Is there a complete gap above band 1 of a square lattice with plane group p4?

An atom in the infinite continuum has H = −∇² + V with

V = −(cos x + cos y) + 0.6 [cos(2x + y) + cos(x − 2y)].

Lengths are in units of a/2π and energies of (2πħ/a)²/2m, for a square of side a. Reciprocal vectors G = (h, j) have integer entries, and |G|² = h² + j². Bound Δ = min E₂(k) − max E₁(k), over the whole Brillouin zone of the primitive cell.

Bounds are rounded outwards (lower ones down, upper ones up), and squared distances are rounded up. Percentages and bounds on Δ come from the printed numbers, unless marked “before rounding” or “by slope”.

Term by term V ≥ −(1×2 + 0.6×2) = −3.2, and subdividing the cell proves V ≥ v = −1.92. Treated as separate oscillators (uncertified), the wells give no gap above band 1, to the digits shown.

well at (in units of π) | per primitive cell | V | curvatures κ | quanta √(2κ) | lowest level
(0.15, 0.49) | 4 | −1.91 | 2.55, 3.28 | 2.26, 2.56 | 0.50
(1, 1) | 1 | 0.80 | 2.00, 2.00 | 2.00, 2.00 | 2.80

Symmetry and time reversal leave 1/4 of the zone, a triangle with corners Γ = (0, 0), M = (1/2, 1/2) and M′ = (1/2, −1/2), where |k|² ≤ 1/2. Plane waves up to a cutoff give upper bounds. On the rest H(k) ≥ d(G) = (|G| − |k|max)² − 1.92. If every d exceeds 0.4, subtracting Σ V|G⟩⟨G|V/(d − 0.4) over them (Schur) gives a lower matrix, whose levels below 0.4 are lower bounds at every k. Where a coarse search puts the edges, the two matrices give:

G² up to | waves | least d | E₁ at M | E₂ at X = (1/2, 0)
2 | 9 | (√4 − 0.707)² − 1.92 ≈ −0.2 | ≤ −0.554, no lower bound | ≤ 0.215, no lower bound
5 | 21 | (√8 − 0.707)² − 1.92 ≈ 2.6 | [−0.645, −0.604] | [0.009, 0.047]
13 | 45 | (√16 − 0.707)² − 1.92 ≈ 8.9 | [−0.62079, −0.62032] | [0.03254, 0.03343]
29 | 97 | (√32 − 0.707)² − 1.92 ≈ 22.6 | [−0.620640, −0.620638] | [0.032814, 0.032816]

With 97 waves, the symmetry points and corners show that Δ ≤ 0.033 + 0.621 = 0.654:

k | levels for V = 0 | E₁ | E₂
Γ | 0, 1 (×4) | [−0.715, −0.714] | [0.310, 0.311]
X = (1/2, 0) | 1/4 (×2) | [−0.669, −0.668] | [0.032, 0.033]
M | 1/2 (×4) | [−0.621, −0.620] | [0.052, 0.053]

In between, use that H(k) − |k|² is affine in k. Cut the domain into six cells and freeze the lowest state of each centre. Its energy is at least E₁ and convex in k, so the corners prove E₁ ≤ −0.572:

corners | top Ritz value there
Γ, (1/4, 1/4), (1/2, 0) | −0.661, −0.651, −0.590
Γ, (1/2, 0), (1/4, −1/4) | −0.661, −0.590, −0.651
(1/4, −1/4), (1/2, −1/4), M′ | −0.628, −0.628, −0.572
(1/4, −1/4), (1/2, 0), (1/2, −1/4) | −0.630, −0.640, −0.630
(1/4, 1/4), (1/2, 1/4), (1/2, 0) | −0.630, −0.630, −0.640
(1/4, 1/4), M, (1/2, 1/4) | −0.628, −0.572, −0.628

For E₂, cut the domain afresh, and in each cell add to the lower matrix a large multiple of the projector on the centre's lowest state. That has rank one, so the least eigenvalue μ is still at most E₂. For any point c, μ − |k − c|² is concave in k, so its least value at the corners bounds the whole cell. With rounded entries this gives E₂ ≥ −0.039:

corners | μ there | c | squared distance to c | least difference
Γ, (1/4, 1/4), (1/2, 0) | 0.265, 0.133, −0.039 | (1/2, 0) | 0.250, 0.125, 0 | −0.039
Γ, (1/2, 0), (1/4, −1/4) | 0.265, −0.037, 0.134 | (1/2, 0) | 0.250, 0, 0.125 | −0.037
(1/4, −1/4), (1/2, −1/4), M′ | 0.119, 0.032, 0.007 | (0.5, −0.42) | 0.092, 0.029, 0.007 | 0.000
(1/4, −1/4), (1/2, 0), (1/2, −1/4) | 0.108, 0.023, 0.031 | (0.5, −0.11) | 0.083, 0.013, 0.020 | 0.010
(1/4, 1/4), (1/2, 1/4), (1/2, 0) | 0.109, 0.033, 0.021 | (0.5, 0.1) | 0.085, 0.023, 0.010 | 0.010
(1/4, 1/4), M, (1/2, 1/4) | 0.121, 0.007, 0.031 | (0.5, 0.42) | 0.092, 0.007, 0.029 | 0.000

Conversely, E₁ ≥ −0.6206397 at M′ and E₂ ≤ 0.0328158 at X = (1/2, 0), so Δ ≤ 0.6534555. The slack is the distance to that, as a share of its size. Now bisect the worst cell repeatedly, each half keeping its parent's bound if that is better. Here the corner values and distances aren't rounded. For comparison, the last column uses only that √(E + 1.92) has slope at most 1 in k, with at least as many cells.

cells | max E₁ ≤ | min E₂ ≥ | Δ ≥ | slack | time | Δ ≥, by slope
1 + 1 | −0.381 | −0.389 | −0.008 | 101% | 10 ms | −1.899
6 + 6 | −0.572 | −0.039 | 0.533 | 18% | 68 ms | −0.506
24 + 24 | −0.620 | 0.022 | 0.642 | 1.8% | 0.3 s | 0.084
100 + 100 | −0.6206380 | 0.0328117 | 0.6534497 | 0.00089% | 1.4 s | 0.430

So 0.6534497 ≤ Δ ≤ 0.6534555, and the gap is complete. Before rounding, the cutoff's uncertainty in the two levels behind the upper bound makes up 44% of this interval. Discarding the cells whose bounds rule them out puts the maximum within 0.004 of M′ and the minimum within 0.016 of X = (1/2, 0), up to symmetry, so the gap is indirect.

The same proof at other depths gives:

V scaled by | max E₁ | min E₂ | Δ
0.25 | [0.239, 0.240] | [0.325, 0.328] | [0.085, 0.089]
0.5 | [−0.038, −0.037] | [0.304, 0.306] | [0.341, 0.344]
0.75 | [−0.325, −0.324] | [0.197, 0.201] | [0.521, 0.526]
1 | [−0.6206397, −0.6206380] | [0.0328117, 0.0328158] | [0.6534497, 0.6534555]